How low can the lattice energy of rigid-ion Cs₃P be, over all crystal structures?

Ions are modelled as classical hard spheres with central point charges: Cs⁺ of radius 1.7 Å and P³⁻ of radius 2.1 Å. Two ions that don't overlap have the energy Z_i Z_j/r, with r in Å, so the unit is e²/(4πε₀ Å), about 14.4 eV. The radii only define a model, which needn't reproduce a real compound. Bound E₀, the infimum of the Ewald energy per formula unit over all periodic arrangements with the composition Cs₃P, at any density and with any cell.

Bounds are rounded outwards (lower ones down, upper ones up). Gaps and the bounds on M come from the printed energy bounds.

Onsager spreads each charge over its ion's surface. By Newton's theorem no pair energy changes, and the total with the self-energies Z²/(2R) is a nonnegative field energy. So E₀ ≥ −(3/1.7 + 9/2.1)/2 ≈ −(1.7647 + 4.2857)/2 ≥ −3.026. Shells of like sign may overlap, since that only lowers their repulsion. So the cations' shells can grow by δ if the anions' shrink by δ. The best δ solves 3/(1.7 + δ)² = 9/(2.1 − δ)², and δ = −0.31 gives E₀ ≥ −(3/1.39 + 9/2.41)/2 ≈ −(2.1583 + 3.7344)/2 ≥ −2.947.

The contact distances are Cs–Cs 3.4, Cs–P 3.8, P–P 4.2, and the radius ratio is 0.81. Each structure type (or its antitype) below has its free parameters tuned within a range and is shrunk until ions touch. Only the nearest shells are listed.
type | P around Cs | touching, to 0.5% | volume (Å³) | E, at most
BiF₃ | 2.67 at 3.80, 2 at 4.39 | Cs–P | 169 | −2.520
AuCu₃ | 4 at 3.80, 8 at 6.58 | Cs–P | 155 | −2.517
Y(OH)₃ (c/a = 0.63) | 3 at 3.80, 1 at 5.94 | Cs–P | 241 | −2.485
Na₃As (c/a = 1.67) | 1.67 at 3.80, 2 at 4.17 | Cs–Cs, Cs–P | 207 | −2.461
Li₃N (c/a = 1.16) | 2.67 at 3.80, 6 at 7.60 | Cs–P | 285 | −2.459
ReO₃ | 2 at 3.80, 8 at 8.50 | Cs–P | 439 | −2.356
The first is Fm-3m with a = 8.776, P at (0, 0, 0), Cs at (1/2, 1/2, 1/2) and (1/4, 1/4, 1/4).
The BiF₃ type lies 0.427 above the better smearing bound. No shells overlap in it, so all of that is field energy.

More generally, replace each pair energy by a smooth h_ij(r) that is no larger beyond contact. If the matrix of Fourier transforms ĥ_ij(k) is positive semidefinite, the sum of h over all pairs and self-pairs is a sum of squares over k, so E₀ ≥ −[3h_CsCs(0) + h_PP(0)]/2. A semidefinite program takes h_ij as a Gaussian-smoothed pair energy plus a polynomial in r² times a Gaussian, and interval arithmetic verifies it. Its dual is the relaxed optimum, a set of neighbour shells (uncertified, and counted only above 0.02 neighbours) that no crystal need have. Gaps are relative to the best lattice energy found.
method | P touching Cs | h_CsCs(0), h_PP(0) | lower bound | gap | seconds (per Gaussian width)
ionic radii | – | 0.5882, 4.2857 | −3.026 | 20% | –
shifted radii | – | 0.7194, 3.7344 | −2.947 | 17% | –
degree 3 | 4.83 | 0.6052, 3.6305 | −2.724 | 8.1% | 0.2
degree 7 | 4.65 | 0.6231, 3.4410 | −2.656 | 5.4% | 0.3
degree 15 | 4.59 | 0.622, 3.434 | −2.650 | 5.2% | 0.9
degree 23 | 4.59 | 0.622, 3.433 | −2.650 | 5.2% | 0.8
So −2.650 ≤ E₀ ≤ −2.520.

nearest shells | relaxed optimum | BiF₃ type
Cs around Cs | 8.45 at 3.72, 18.7 at 6.00 | 5.33 at 3.80, 4 at 4.39
P around Cs | 4.59 at 3.80, 10.3 at 6.95 | 2.67 at 3.80, 2 at 4.39
P around P | 13.2 at 5.97, 5.12 at 8.90 | 12 at 6.21, 6 at 8.78
Without the hard cores between like charges, the gap grows by less than a hundredth of itself.

Write E = −3M/3.8, so that M is the Madelung constant at the contact distance. The BiF₃ type has M ≥ 3.192, and no arrangement of these ions has M > 3.357.